Free energy of the three-species Widom–Rowlinson gas on the dice lattice

The infinite dice lattice has sites A, B and C in each cell (x,y). The bonds are A–B, A–B(−1,0), A–B(0,−1), B–C, B–C(−1,0), B–C(0,−1) and their translates, where a bare letter means cell 0. Each site is empty (0, with n = 0) or holds a particle a, b or c (n = 1). cᵢⱼ is 1 for two particles of different species and otherwise 0. The Boltzmann weight has a factor (1 − cᵢⱼ) for each bond and (1/4)^nᵢ for each site. Z sums these weights on a box of N sites with free boundaries. Bound p = lim (ln Z)/N, which is −βf per site.

Bounds are rounded outwards (lower ones down, upper ones up). Gaps and percentages come from the printed numbers.

Give the states 0, a, b, c independent probabilities (4/7, 1/7, 1/7, 1/7) on A and C; (1, 0, 0, 0) on B, which breaks no exclusion. By Gibbs–Bogoliubov, p is at least any state's entropy plus its mean log weight, here 0.76916 + (2/7) ln(1/4), so p ≥ 0.3730.

Order the sites by y, then x, then letter, and write the weight as a product of one factor W per site, which depends on that site and on a few earlier ones, its shield. Summing over the last site turns its W into a number R(shield), and so on backwards, so each site multiplies Z by between min R and max R. Moving a positive factor from some sites in one W to their translates in another leaves p unchanged, and can make R more even. Each site is numbered 0, and its shield 1, 2, … is the first k of its list, but always includes those before the semicolon, with which it interacts.
A: B(−1,0), B(0,−1); C(−1,0), C(0,−1), B(1,−1), C(1,−1), B(2,−1), C(2,−1)
B: A, C(−1,0), C(0,−1); B(1,−1), C(1,−1), B(2,−1), B(−1,0), C(2,−1)
C: B; C(1,−1), B(2,−1), B(1,−1), C(2,−1), C(−1,0), B(3,−1), B(−1,0)
Shield states are listed up to permuting the species. States that break an exclusion within the shield cannot occur, and are left out.

With nothing moved, only the sites that interact with site 0 matter.
A: W = (1 − c₀₁)(1 − c₀₂) · (1/4)^n₀, so R(00) = 1 + 3×1/4 = 7/4, R(0a) = R(a0) = R(aa) = 1 + 1/4 = 5/4, R(ab) = 1.
B: W = (1 − c₀₁)(1 − c₀₂)(1 − c₀₃) · (1/4)^n₀, so R(000) = 1 + 3×1/4 = 7/4, R(0ab) = R(a0b) = R(aab) = R(ab0) = R(aba) = R(abb) = R(abc) = 1, and otherwise R = 5/4.
C: W = (1 − c₀₁) · (1/4)^n₀, so R(0) = 1 + 3×1/4 = 7/4, R(a) = 1 + 1/4 = 5/4.
Hence 1 × 1 × 5/4 ≤ e^(3p) ≤ 7/4 × 7/4 × 7/4, and 0.074 ≤ p ≤ 0.560.

At k = 1, move factors from 1 of A to 0 of B; 2 of A to 0 of B; 1 of B to 0 of A; 2 of B to 0 of C and 1 of C to 0 of B.
A: W = (1 − c₀₁)(1 − c₀₂) · (1/4)^n₀ · (11/9)^(n₁ + n₂) · (9/10)^n₀, so R(00) = 1 + 3×0.225 = 1.675, R(0a) = R(a0) = 1.222 + 0.275 = 1.497, R(aa) = 1.494 + 0.336 = 1.830, R(ab) = 1.494.
B: W = (1 − c₀₁)(1 − c₀₂)(1 − c₀₃) · (1/4)^n₀ · (9/11)^(2n₀) · (10/9)^(n₁ + n₂) · (8/11)^n₀, so R(000) = 1 + 3×0.1217 ≈ 1.365, R(00a) = 1 + 0.122 = 1.122, R(0a0) = R(0aa) = R(a00) = R(a0a) = 1.111 + 0.135 = 1.246, R(0ab) = R(a0b) = 1.111, R(aa0) = R(aaa) = 1.235 + 0.150 = 1.385, and otherwise R = 1.235.
C: W = (1 − c₀₁) · (1/4)^n₀ · (9/10)^n₀ · (11/8)^n₁, so R(0) = 1 + 3×9/40 = 67/40, R(a) = 11/8 + 99/320 = 539/320.
Hence, rounding outwards, 1.493 × 1.111 × 67/40 ≤ e^(3p) ≤ 1.830 × 1.385 × 539/320, and 0.340 ≤ p ≤ 0.484.

At k = 4, move factors from 1 of A to 0 of B; 2 of A to 0 of B; 2 of B to 0 of C; 3 of B to 0 of C; 1 of C to 0 of B and 1,2 of A to 0,4 of B.
A: With the exclusion already obeyed on 1–3 and 2–4, W = (1 − c₀₁)(1 − c₀₂) · (1/4)^n₀ · (7/5)^(n₁ − n₁n₂ + n₂) · (5/4)^c₁₂, and R = 1 + 3×1/4 = 7/4 always.
B: With the exclusion already obeyed on 3–4, W = (1 − c₀₁)(1 − c₀₂)(1 − c₀₃) · (1/4)^n₀ · (5/7)^(2n₀ − n₀n₄) · (12/11)^(n₂ + n₃) · (3/4)^n₀ · (4/5)^c₀₄. The 35 sums run from R(a0b0) = 1.091 to R(0aaa) = 1.190 + 0.159 = 1.349.
C: With the exclusion already obeyed on 2–3 and 2–4, W = (1 − c₀₁) · (1/4)^n₀ · (11/12)^(2n₀) · (4/3)^n₁, so R(0000) = R(000a) = R(00a0) = R(00aa) = R(00ab) = R(0a00) = R(0a0a) = R(0aa0) = R(0aaa) = 1 + 3×121/576 = 313/192, and otherwise R = 697/432.
Hence, rounding outwards, 7/4 × 1.090 × 697/432 ≤ e^(3p) ≤ 7/4 × 1.350 × 313/192, and 0.374 ≤ p ≤ 0.450.

Next, arbitrary moved factors are optimized for each side separately, the lower one by a local search. The upper bound is then the Markov entropy decomposition, which replaces the entropy per site by that of a site given its shield. Gaps are relative to Δ ≈ 0.410, the midpoint of the best bounds.
k | shield states | p ≥ | p ≤ | gap/Δ | time
1 | 22 | 0.397 | 0.457 | 15% | 0.2 s
2 | 25 | 0.399 | 0.440 | 10% | 0.2 s
3 | 37 | 0.403 | 0.438 | 8.5% | 0.3 s
4 | 87 | 0.4073 | 0.4107 | 0.83% | 0.4 s
5 | 221 | 0.4091 | 0.4106 | 0.37% | 0.6 s
6 | 553 | 0.40940 | 0.40985 | 0.11% | 0.9 s
7 | 1,241 | 0.40945 | 0.40964 | 0.046% | 6 s
8 | 3,273 | 0.409518 | 0.409614 | 0.023% | 33 s

Adding C(0,−1) for A, B(1,−1) for B and B(1,−1) for C at k = 4 divides the gap by 10, while adding C(−1,0) for A and B(2,−1) for C at k = 3 removes 15% of it. The Bethe approximation, 0.40898, lies 0.13% of Δ below the best lower bound. At k = 6, the upper bound is 0.560 with nothing moved, 0.4562 with one-site factors, 0.41215 with pairs, 0.40990 with triples and 0.40985 with four-site factors, as with all factors.

The local distribution that attains the k = 8 upper bound has, uncertified, ⟨nᵢ⟩ = 0.275, against 0.286 in the product state. With the weight (1/4)^(nᵢ) changed to w^(nᵢ), w = 5/21 gives p ≤ 0.396354 and w = 21/80 gives p ≤ 0.423220. As p is convex in ln w, with slope ⟨nᵢ⟩, chords to p ≥ 0.409518 prove 0.269 ≤ ⟨nᵢ⟩ ≤ 0.281, averaged over sites. For the entropy s = p − ⟨nᵢ⟩ ln(1/4) that means 0.782 ≤ s ≤ 0.800, out of ln 4 = 1.386.